Sums of squares for a spin-½ chain with XXX, XZ, ZX and ZZ terms

Each site n ∈ ℤ has a spin ½, with Pauli matrices Xₙ, Yₙ, Zₙ, and

H = Σₙ [XₙXₙ₊₁Xₙ₊₂ − 0.5 (XₙZₙ₊₁ + ZₙXₙ₊₁) + ZₙZₙ₊₁].

Bound the ground-state energy per site, e, by writing H as a constant plus squares.

Bounds are rounded outwards (lower ones down, upper ones up), but values after ≈ are rounded to the nearest. Gaps come from the printed numbers.

Term by term, e ≥ −3. Anticommuting terms do better, with a term shared among its translates where that helps: (X₁X₂X₃ − 0.25Z₂X₃ − 0.25Z₃X₄ + Z₃Z₄)² = 2.125 and (−0.25X₁Z₂ − 0.25X₂Z₃)² = 0.125, so e ≥ −√2.125 − √0.125 ≥ −1.812.

A square A†A has a nonnegative mean, and a Pauli string's lies in [−1, 1]. Write ≃ for equality once summed over translates.
A = 3 − Z₂X₃ − Z₃X₄ + 2Z₃Z₄ + 2X₁X₂X₃ has A†A = 19 − 6Z₂X₃ − 6Z₃X₄ + 12Z₃Z₄ + 12X₁X₂X₃ ≃ 19 − 12Z₁X₂ + 12Z₁Z₂ + 12X₁X₂X₃.
B = 3 − X₁Z₂ + 2Z₁Z₂ − X₂Z₃ + 2X₂X₃X₄ has B†B = 19 − 6X₁Z₂ + 12Z₁Z₂ − 6X₂Z₃ + 12X₂X₃X₄ ≃ 19 − 12X₁Z₂ + 12Z₁Z₂ + 12X₁X₂X₃.
The summand of H is then ≃ (1/24) A†A + (1/24) B†B − 19/12, so e ≥ −19/12 ≈ −1.5833.

Matrix-product states of bond dimension χ give e ≤ −1.373 (χ = 2), −1.393 (χ = 4) and −1.400 (χ = 8 to 32). From its unrounded means, the best has ⟨A†A⟩ = 2.19 and ⟨B†B⟩ = 2.19. With their weights these contribute 0.091 + 0.091 = 0.182, which up to rounding is its excess over −19/12. The best product state found has −1.212, which puts the correlation energy at about 0.188. Gaps to −1.400 below are fractions of that.

A semidefinite program finds the best squares built from all strings, of limited length, in a window of sites, with leftover terms of H bounded by their size:

most factors | most sites spanned | window | strings | e ≥ | gap | time
1 | 1 | 4 | 13 | −2.415 | 540% | 0.01 s
1 | 1 | 12 | 37 | −2.415 | 540% | 0.02 s
2 | 2 | 4 | 40 | −1.529 | 69% | 0.02 s
2 | 2 | 10 | 112 | −1.504 | 55% | 0.3 s
2 | 3 | 6 | 100 | −1.508 | 57% | 0.2 s
3 | 3 | 4 | 112 | −1.513 | 60% | 0.1 s
3 | 3 | 6 | 208 | −1.505 | 56% | 2 s
2 | 3 | 10 | 184 | −1.481 | 43% | 2 s

So −1.481 ≤ e ≤ −1.400. The lower bound comes from the row (2, 3, 10), by a separate certificate that is not printed. The row (2, 2, 10) falls from −1.504 to −1.775 when the squares may not use Xₙ anywhere, −1.739 without XₙXₙ₊₁, −1.542 without Zₙ, −1.525 without YₙXₙ₊₁, −1.525 without XₙYₙ₊₁, −1.511 without ZₙYₙ₊₁, −1.511 without YₙZₙ₊₁ and −1.510 without XₙZₙ₊₁. Other strings, which it uses no more than these, were not tested.

uncertified mean | best row's optimum | trial state
XₙXₙ₊₁Xₙ₊₂ | −0.556 | −0.565
XₙZₙ₊₁ | 0.220 | 0.253
ZₙXₙ₊₁ | 0.220 | 0.253
ZₙZₙ₊₁ | −0.705 | −0.583